Zero-point energy of singlet HGeBr with the exact kinetic energy

In singlet HGeBr, let ρ₁ and ρ₂ be the vectors from the central Ge to H and Br, in units of 1.603 and 2.367 Å, and θ the angle between them. Put uᵢ = 1/|ρᵢ|, zᵢ = 1 − uᵢ and d = cos θ + 0.062. With the commonest isotopes and the centre of mass removed, in cm⁻¹,

H = −6.509∇₁² − 0.03813∇₂² − (0.2979∇₁ + 0.2018∇₂)² + V₁ + V₂ + (6.509u₁² + 0.03813u₂²)(2780d² + 650d³) + W,
V₁ = 133000z₁² − 27000z₁³ + 10000z₁⁶,
V₂ = 247000z₂² − 510000z₂³ + 80000000z₂⁶,
W = 5800z₁z₂ + 5600z₁u₁d − 13000z₂u₁d.

The potential was fitted to B3LYP/def2-TZVPP gradients near equilibrium, except for the sixth powers, which were added to keep each Vᵢ above most of its quadratic term. The rounded numbers define H. Bound the lowest of its levels E₀ ≤ E₁ ≤ … with zero angular momentum. All claims are about this model, not about experiment.

Bounds, including any figure marked "at least", are rounded outwards (lower ones down, upper ones up), and the coefficients of inequalities in the safe direction. Gaps and percentages come from the printed bounds.

Three steps lead to a solvable operator below H. The term with the sum of gradients is the central Ge atom's kinetic energy, which is nonnegative and is dropped. By Sturm's theorem V₁ ≥ 115000z₁² and V₂ ≥ 202000z₂². And completing squares, 5800z₁z₂ ≥ −697z₁² − 12100z₂², 5600z₁u₁d ≥ −5480z₁² − 220·6.509u₁²d² and −13000z₂u₁d ≥ −29600z₂² − 220·6.509u₁²d²; the bend on the other bond is lowered by the same 440d², to match.

At zero angular momentum ψ depends only on the lengths ρᵢ and on c = cos θ, and on ρ₁ρ₂ψ each −∇ᵢ² acts as −∂²/∂ρᵢ² + uᵢ²L², with L² = −∂_c(1 − c²)∂_c. What is left therefore separates, since both bonds see the same angular operator L² + 2340d² + 650d³. Its lowest levels λ are at least 47.46 and 142.65, as found in Legendre polynomials with the potential among high degrees replaced by its minimum.

Each bond is then a Kratzer problem k(−∂²/∂ρ² + λu²) + Dz², with levels D(1 − g/n²) for g = D/k and n = v + ½ + √(g + λ + ¼), v = 0, 1, …. For Ge–H, k = 6.509 and D = 115000 − 697 − 5480 = 108823, so g ≈ 16718.9 and the lowest has n − √g ≈ 0.684360 and an energy of at least 1142.86. For Ge–Br, k = 0.03813 and D = 202000 − 12100 − 29600 = 160300, so g ≈ 4204040 and the lowest has n − √g ≈ 0.511634 and an energy of at least 79.97. Adding the two bonds' energies at the same λ, for quanta (v₁, v₂, angular), gives E₀ ≥ 1222.83 from (0, 0, 0), E₁ ≥ 1378.96 from (0, 1, 0), E₂ ≥ 1534.86 from (0, 2, 0) and E₃ ≥ 1690.53 from (0, 3, 0) (100 ms).

That bound on E₀ is 184.7 under the best upper bound below, or 13% of E₀. In the best trial state below (uncertified), the central atom's kinetic energy accounts for 44.3 of it, the lowered stretching curves for 74.7 and the cross terms for 58.6; the other 7.1 is gained by relaxing the state.

Temple's inequality needs a bound on E₁ above E₀ ≈ 1407.5, and 1378.96 is below it. Call the separable operator H₀. The levels of H₀ + t(H − H₀) rise with t, so a lower bound at one t holds at all larger t, and for H. If at some t a level's Ritz value is under the known bound on the next, Lehmann's method bounds that level and all lower ones from below. Starting from the separable state (0, 2, 0), with 520 functions (30 s):

t | known | Ritz value of the level beneath, at this t | new bounds
0.46 | E₂ ≥ 1534.86 | 1521.9 | E₁ ≥ 1521.8

Now take ρ₁^142.5 exp(−142ρ₁) ρ₂^1771.6 exp(−1770ρ₂) (1 − cos θ)^28(1 + cos θ)^24 times a polynomial in ρ₁, ρ₂ and cos θ. All integrals are rational multiples of its norm (4.3 s). The Ritz energy ε is an upper bound, and with E₁ ≥ 1521.8 and the variance σ², Temple's lower bound is ε − σ²/(1521.8 − ε), provided that the denominator is positive.

degree | functions | ε | σ² | Temple's bound | gap/E₀
0 | 1 | 1412 | 4325 | 1372 | 2.8%
2 | 10 | 1407.8 | 519.9 | 1403.1 | 0.33%
4 | 35 | 1407.55 | 12.42 | 1407.43 | 0.0085%
6 | 84 | 1407.5409 | 1.062 | 1407.5315 | 0.00067%
8 | 165 | 1407.54061 | 0.1056 | 1407.53967 | 6.7×10⁻⁵%
10 | 286 | 1407.54059 | 0.01349 | 1407.54046 | 9.2×10⁻⁶%

So 1407.54046 ≤ E₀ ≤ 1407.54059 for singlet HGeBr. The harmonic frequencies of this H are 1874.4, 693.1 and 277.4, and half their sum, 1422.45, is too high by at least 14. The best state has ⟨z₁⟩ = 0.0107, ⟨z₂⟩ = 0.00121 and ⟨d⟩ = −0.0049, uncertified.

Gaps and ratios use the printed bounds unless stated. Intermediate decimals and uncertified values are each rounded from full precision, but the half sum and the gain from relaxing use the printed ones. The final lower bound is the row of degree 10.